A Delsarte–Yudin test of the axes through the tensor product of simplices with 7 and 7 vertices as a ground state of 1/(r² + 2) on ℝP³⁵

N = 49 undirected axes in ℝ³⁶ act as classical particles. Two at an angle θ have the distance r = sin θ. The energy E sums 1/(r² + 2) over all 1176 pairs, and E₀ is its minimum. The candidate is the axes through the tensor products of unit vectors to the vertices of regular simplices of 7 and 7 points.

Bounds are rounded outwards (lower ones down, upper ones up). Unlike other decimals, differences from a bound (also as percentages) use its printed value.

Inner products multiply. Changing a factor contributes −1/6 and −1/6 respectively, in 6 and 6 ways. For axes these inner products are squared.

With t = cos²θ, a pair has f(t) = 1/(3 − t). The zonal polynomials of ℝP³⁵ are P₁ = (36t − 1)/35, P₂ = (1520t² − 228t + 3)/1295, P₃ = (4928t³ − 1680t² + 120t − 1)/3367, … Decimals are calculated from unrounded values, and then rounded.
t | partners n | f | P₁ | P₂ | P₃
1/1296 | 36 | 1296/3887 | −1/36 | 229/104976 | −0.00026980
1/36 | 12 | 36/107 | 0 | −5/2997 | 119/350649
So E/N = ½ Σ n f = 3335688/415909. The candidate's structure factors S_k = 1 + Σ n P_k are S₁ = 0, S₂ = 114205/107892, S₃ = 0.99436, so it's a 1-design. Any configuration's S_k are sums of squares, and for h = Σ c_k P_k,
2E/N = 49c₀ − h(1) + Σ n (f − h) + Σ_(k≥1) c_k S_k.
A bound needs h ≤ f and c₁, c₂, … ≥ 0.

Interpolating f at its own 1/1296, 1/1296, 1/36, 1/36 gives Newton coefficients 1296/3887, 0.11116829, 0.037402415, 0.01258399, and h = 0.33650442 + 0.11375311 P₁ + 0.035206481 P₂ + 0.0085978682 P₃. It proves E₀/N ≥ 7.99732, and misses the candidate by (c₂S₂ + c₃S₃)/2 ≈ 0.0229.

With S₁ = 0 the 48 partners have the mean t = 13/1728, so Jensen's inequality suggests a tangent nearby. At t = 1/100, f = 100/299 and f′ = 10000/89401, so the tangent is h = 270700/804609 + (87500/804609) P₁. The slack f − h = (10000/89401)(t − 1/100)²/(3 − t) is nonnegative on [0, 1). Hence E₀/N ≥ (49c₀ − h(1))/2 = (49 × 270700/804609 − 39800/89401)/2, and
8.020106 ≤ E₀/N ≤ 8.020236.

These bounds differ by 0.000130, which is 0.23% of the 0.0559 saved over random positions. Of the slack, 44.5% comes from t = 1/1296 and 55.5% from t = 1/36. The candidate is not a ground state: numerical descent reaches a verified E/N ≤ 8.020122, which is below the candidate's E/N by 0.000113, or 87% of the gap. So 8.020106 ≤ E₀/N ≤ 8.020122.